One electron in He₂H₂⁵⁺, with neighbouring nuclei 0.5 bohr apart

Nuclei of charges 1, 2, 1 and 2 are fixed in order round a square of side 0.5 bohr. In atomic units and in the continuum, an electron has h = −∇²/2 − Σ Zₖ/rₖ. Bound its lowest level E.

Final and intermediate bounds are rounded outwards (lower ones down, upper ones up), with their coefficients and those of P rounded in the safe direction and distances between nuclei down. Gaps come from the printed bounds.

1. The united atom. With kinetic shares 1/6, 1/3, 1/6, 1/3, h is an average of atoms of charge 6, so E ≥ −6²/2 = −18.

2. One function on each nucleus. With K = (κ² − ∇²)/2, each 1/rₖ is K/κ on e^(−κrₖ) and at most K/(2κ) on its K-orthogonal complement (Coulomb Sturmians). In K's inner product their normalized overlap is S = (1 + κd)e^(−κd) at distance d. So h's nth level is at least −κ²/2 if Σ Zₖ + λₙ ≤ 2κ, where λₙ is the nth largest eigenvalue of SₖₗZₗ.
At κ = 4.46, S is at most 0.3474 (d = 0.5) and 0.1774 (d = 0.5√2), and λ₁ is at most the largest row sum with the weights 0.8, 1, 0.8, 1:
nuclei 1 and 3: 1 + (4·0.3474 + 0.8·0.1774)/0.8 ≤ 2.915
nuclei 2 and 4: 2 + 1.6·0.3474 + 2·0.1774 ≤ 2.911
As 6 + 2.915 ≤ 2·4.46, E ≥ −4.46²/2 ≥ −9.946.

3. Sharing between pairs of nuclei. Take a charge 1 from each end of 1–3 and a charge 2 from each end of 2–4, and share the kinetic energy in proportion to charge. That makes h an average of diatomics h′ with charges 3 and 3. Rounding a length down only lowers the lowest level of h′ (Lieb and Simon). Let R be a diatomic's length, and r₁ and r₂ the distances to its ends. Put ξ = (r₁ + r₂)/R, η = (r₂ − r₁)/R, x = η² and ψ = (ξ + c)^σ·e^(−pξ)P(x), with σ = 6R/(2p) − 1. Then h′ψ/ψ + 2p²/R² = (GP/P − f)/(2r₁r₂), where y = 1/(ξ + c),
f = σ[2pc + σ + 1 − 2(p(c² − 1) + cσ)y + (σ − 1)(c² − 1)y²] and GP = (1 − x)(p²P − 2P′ − 4xP″) + 4xP′.
By Barta's inequality, P > 0 and GP ≥ P·max f prove that h′ is at least −2p²/R². P comes from the power series, and a polynomial is nonnegative on [0, 1] if its coefficients' running sums are.
R = 0.707, p = 1.56: σ = 4.242/3.12 − 1 ≈ 0.35962, and c = 0.9 gives f ≤ 1.499 − 0.019y + 0.044y² ≤ 1.502 for 0 < y ≤ 1/1.9. P = 1 + 0.46x + 0.06x² has GP − 1.502P = 0.0116 + 0.034936x + 0.13644x² − 0.146016x³, with running sums 0.0116, 0.046536, 0.182976, 0.03696. So h′ ≥ −2·1.56²/0.707² ≥ −9.738.
R = 0.707, p = 1.56: σ = 4.242/3.12 − 1 ≈ 0.35962, and c = 0.9 gives f ≤ 1.499 − 0.019y + 0.044y² ≤ 1.502 for 0 < y ≤ 1/1.9. P = 1 + 0.46x + 0.06x² has GP − 1.502P = 0.0116 + 0.034936x + 0.13644x² − 0.146016x³, with running sums 0.0116, 0.046536, 0.182976, 0.03696. So h′ ≥ −2·1.56²/0.707² ≥ −9.738.
Hence E ≥ −(1/3)·9.738 − (2/3)·9.738 = −9.738.

4. A trial state. Put (3 + 3s + s²)e^(−s) at the centre of charge, with s = 5.3r. Its kinetic energy is (3/22)·5.3², and its potential is 5.3·v(s), with v = 1/s − (1/s + 148/99 + 98s/99 + 4s²/11 + 2s³/27 + 2s⁴/297)e^(−2s).
Charge 6 at distance 0.5√(1/2): s ≤ 1.8739 and v ≥ 0.39857.
So E ≤ (3/22)·5.3² − 5.3·(6·0.39857) ≤ −8.844.

Result: −9.738 ≤ E ≤ −8.844. Relative to the trial state's total binding, 8.844, the gaps are 104% (united atom), 12.5% (Sturmians) and 10.1% (pairs of nuclei). A Gaussian basis gives −9.110 (uncertified), 0.628 above the lower bound and 0.266 below the upper. The nuclei repel by 8/0.5 + 5/(0.5√2) ≥ 23.071, so the total is at least 13.333, above the −2 of separated nuclei.

Second case. Nuclei of charges 1, 2, 1 and 2 are fixed in order round a square of side 1.2 bohr.

1. The united atom. As in the last case.

2. One function on each nucleus.
At κ = 4.03, S is at most 0.0464 (d = 1.2) and 0.0084 (d = 1.2√2), and λ₁ is at most the largest row sum with the weights 0.18, 1, 0.18, 1:
nuclei 1 and 3: 1 + (4·0.0464 + 0.18·0.0084)/0.18 ≤ 2.040
nuclei 2 and 4: 2 + 0.36·0.0464 + 2·0.0084 ≤ 2.034
As 6 + 2.040 ≤ 2·4.03, E ≥ −4.03²/2 ≥ −8.121.

3. Sharing between pairs of nuclei. Take a charge 1 from each end of 1–3 and a charge 2 from each end of 2–4, and share the kinetic energy in proportion to charge. That makes h an average of diatomics h′ with charges 3 and 3. Rounding a length down only lowers the lowest level of h′ (Lieb and Simon).
R = 1.69, p = 3.06: σ = 10.14/6.12 − 1 ≈ 0.65686, and c = 0.9 gives f ≤ 4.707 − 0.012y + 0.043y² ≤ 4.713 for 0 < y ≤ 1/1.9. P = 1 + 2.32x + 1.27x² + 0.32x³ has GP − 4.713P = 0.0106 + 0.105792x − 0.01729x² + 3.03642x³ − 2.996352x⁴, with running sums 0.0106, 0.116392, 0.099102, 3.135522, 0.13917. So h′ ≥ −2·3.06²/1.69² ≥ −6.557.
R = 1.69, p = 3.06: σ = 10.14/6.12 − 1 ≈ 0.65686, and c = 0.9 gives f ≤ 4.707 − 0.012y + 0.043y² ≤ 4.713 for 0 < y ≤ 1/1.9. P = 1 + 2.32x + 1.27x² + 0.32x³ has GP − 4.713P = 0.0106 + 0.105792x − 0.01729x² + 3.03642x³ − 2.996352x⁴, with running sums 0.0106, 0.116392, 0.099102, 3.135522, 0.13917. So h′ ≥ −2·3.06²/1.69² ≥ −6.557.
Hence E ≥ −(1/3)·6.557 − (2/3)·6.557 = −6.557.

4. A ball around each nucleus. For any vector field F, −∇² ≥ div F − F². Take F outward, of size Z(1 − x²) with x = r/a, in disjoint balls of radius a, and zero outside. In a ball that leaves the potential −W, with W ≤ Z²(1 − x²)²/2 + 2Zx/a + Σ Zₖ/(dₖ − ax), summed over the other nuclei at distances dₖ. That sum is convex, so it lies below its chord. The resulting quartic is convex for x ≥ 0.6, and below that x² − x⁴/2 ≥ 0.82x². Outside the balls the attraction is harmonic, so it peaks on a surface, where it's below W. Hence E ≥ −max W.
Nuclei 1 and 3, a = 0.54: the chord runs from 4/1.2 + 1/1.697 ≤ 3.923 to 4/0.66 + 1/1.157 ≤ 6.925, so
W ≤ 4.423 + 6.706x − x² + x⁴/2 ≤ max(4.423 + 0.6·6.706 − 0.36·0.82, 10.629) = 10.629.
Nuclei 2 and 4, a = 0.66: the chord runs from 2/1.2 + 2/1.697 ≤ 2.846 to 2/0.54 + 2/1.037 ≤ 5.633, so
W ≤ 4.846 + 8.848x − 4x² + 2x⁴ ≤ max(4.846 + 0.6·8.848 − 0.36·3.28, 11.694) = 11.694.
So E ≥ −11.694.

5. A trial state. Put (3 + 3s + s²)e^(−s) at the centre of charge, with s = 3r. Its kinetic energy is (3/22)·3², and its potential is 3·v(s), with v = 1/s − (1/s + 148/99 + 98s/99 + 4s²/11 + 2s³/27 + 2s⁴/297)e^(−2s).
Charge 6 at distance 1.2√(1/2): s ≤ 2.5456 and v ≥ 0.34197.
So E ≤ (3/22)·3² − 3·(6·0.34197) ≤ −4.928.

Result: −6.557 ≤ E ≤ −4.928. Relative to the trial state's total binding, 4.928, the gaps are 265% (united atom), 64.8% (Sturmians), 33.1% (pairs of nuclei) and 137% (balls). A Gaussian basis gives −5.338 (uncertified). The nuclei repel by 8/1.2 + 5/(1.2√2) ≥ 9.612, so the total is at least 3.055, above the −2 of separated nuclei.

Third case. Nuclei of charges 1, 2, 1 and 2 are fixed in order round a square of side 3 bohr.

1. The united atom. As in the last case.

2. A ball around each nucleus.
Nuclei 1 and 3, a = 1.35: the chord runs from 4/3 + 1/4.242 ≤ 1.570 to 4/1.65 + 1/2.892 ≤ 2.771, so
W ≤ 2.07 + 2.683x − x² + x⁴/2 ≤ max(2.07 + 0.6·2.683 − 0.36·0.82, 4.253) = 4.253.
Nuclei 2 and 4, a = 1.65: the chord runs from 2/3 + 2/4.242 ≤ 1.139 to 2/1.35 + 2/2.592 ≤ 2.254, so
W ≤ 3.139 + 3.540x − 4x² + 2x⁴ ≤ max(3.139 + 3.540²/(4·3.28), 4.679) = 4.679.
So E ≥ −4.679.

3. A trial state. Put e^(−s) at nucleus 2, with s = 2r. Its kinetic energy is (1/2)·2², and its potential is 2·v(s), with v = 1/s − (1/s + 1)e^(−2s).
Charge 2 at the centre: v = 1.
Charge 2 at distance 3: s = 6 and v ≥ 0.16665.
Charge 2 at distance 3√2: s ≤ 8.4853 and v ≥ 0.11785.
So E ≤ (1/2)·2² − 2·(2 + 2·0.16665 + 2·0.11785) = −3.138.

Result: −4.679 ≤ E ≤ −3.138. Relative to the trial state's total binding, 3.138, the gaps are 474% (united atom) and 49.1% (balls). The nuclei repel by 8/3 + 5/(3√2) ≥ 3.845, so the total is at least −0.834, above the −2 of separated nuclei.